32 electrons in a three-dimensional parabolic dot

N = 32 electrons have H = Σ½(pᵢ² + rᵢ²) + ΣV(rᵢⱼ) on ℝ³, in oscillator units, with V = 1/r for each of 496 pair distances r. This is Hooke's atom with ω = 1 in atomic units. E is the ground-state energy.

Bounds are rounded outwards (lower ones down, upper ones up), and the constants in the tangent and Onsager bounds in the safe direction. Gaps come from the printed numbers.

Filling shells gives 2 × 1.5 + 6 × 2.5 + 12 × 3.5 + 12 × 4.5 = 114 for V = 0, of which 112.5 is internal. Keeping fractions x of the internal kinetic energy and y of the trap leaves 112.5√(xy).

Tangent: convexity in r² gives 1/r ≥ 3/(2 × 3.6) − r²/(2 × 3.6³). Over 496 pairs that uses 32 × 1/3.6³ ≤ 0.68588 of the trap, so E ≥ 1.5 + 112.5√0.31412 + 744/3.6, at least 271.21.

Pairs: give them 0.15 of the kinetic energy and 0.73 of the trap, as 0.3p²/32 + 0.73r²/64 + 1/r each. Its levels are certified to be at least 0.4434 if even and 0.4450 if odd, and the Young diagram [2¹⁶] allows the most even pairs, (496 − 224)/2 = 136. So E ≥ 1.5 + 112.5√(0.85 × 0.27) + 136 × 0.4434 + 360 × 0.4450 ≥ 275.89. Giving them everything, as Hall and Post do, yields 267.89.

Onsager: centre a countercharge 32 on the centre of mass, ρ = 0, filling a ball of radius 3.55. Its potential is at least 48(1 − ρ²/37.8075)/3.55, and its self-energy is 614.4/3.55. Spreading each electron in a ball of radius 3.55/∛32 costs at most 0.9∛32/3.55. As field energy is positive, ΣV + 0.715262 × ½Σρᵢ² ≥ 1 × (259.6056 − 25.7562) up to rounding, so E ≥ 1.5 + 112.5√0.284738 + 233.8494, at least 295.38.

From above, average the C(20, 12) determinants of least quanta at internal frequency Ω. By relative quanta q, with 1/r in units of √(Ω/2π):
q | pairs | ⟨1/r⟩ | product
0 | 3043/76 | 2 | 80.079
1 | 13779/76 | 4/3 | 241.737
2 | 4713/76 | 7/6 | 72.349
3 | 5445/38 | 1 | 143.289
4 | 2205/76 | 11/12 | 26.595
5 | 2835/76 | 5/6 | 31.086
6 | 231/76 | 25/32 | 2.375
The sum is 597.510, so the energy is 1.5 + 56.25(Ω + 1/Ω) + 238.372√Ω, and Ω = 0.5 gives E ≤ 310.68.

Relative to the shift 310.68 − 114, the gaps are 20% for the tangent, 18% for pairs and 7.8% for Onsager, so 295.38 ≤ E ≤ 310.68.

For other N:
N | free | tangent point | tangent bound | radius | Onsager | Ω | upper
16 | 46 | 3 | 89.90 | 2.95 | 94.61 | 0.59 | 101.09
31 | 109.5 | 3.55 | 257.82 | 3.5 | 280.41 | 0.5 | 295.15
33 | 118.5 | 3.65 | 284.81 | 3.55 | 310.68 | 0.5 | 326.53
64 | 282 | 4.35 | 828.97 | 4.3 | 929.09 | 0.41 | 964.04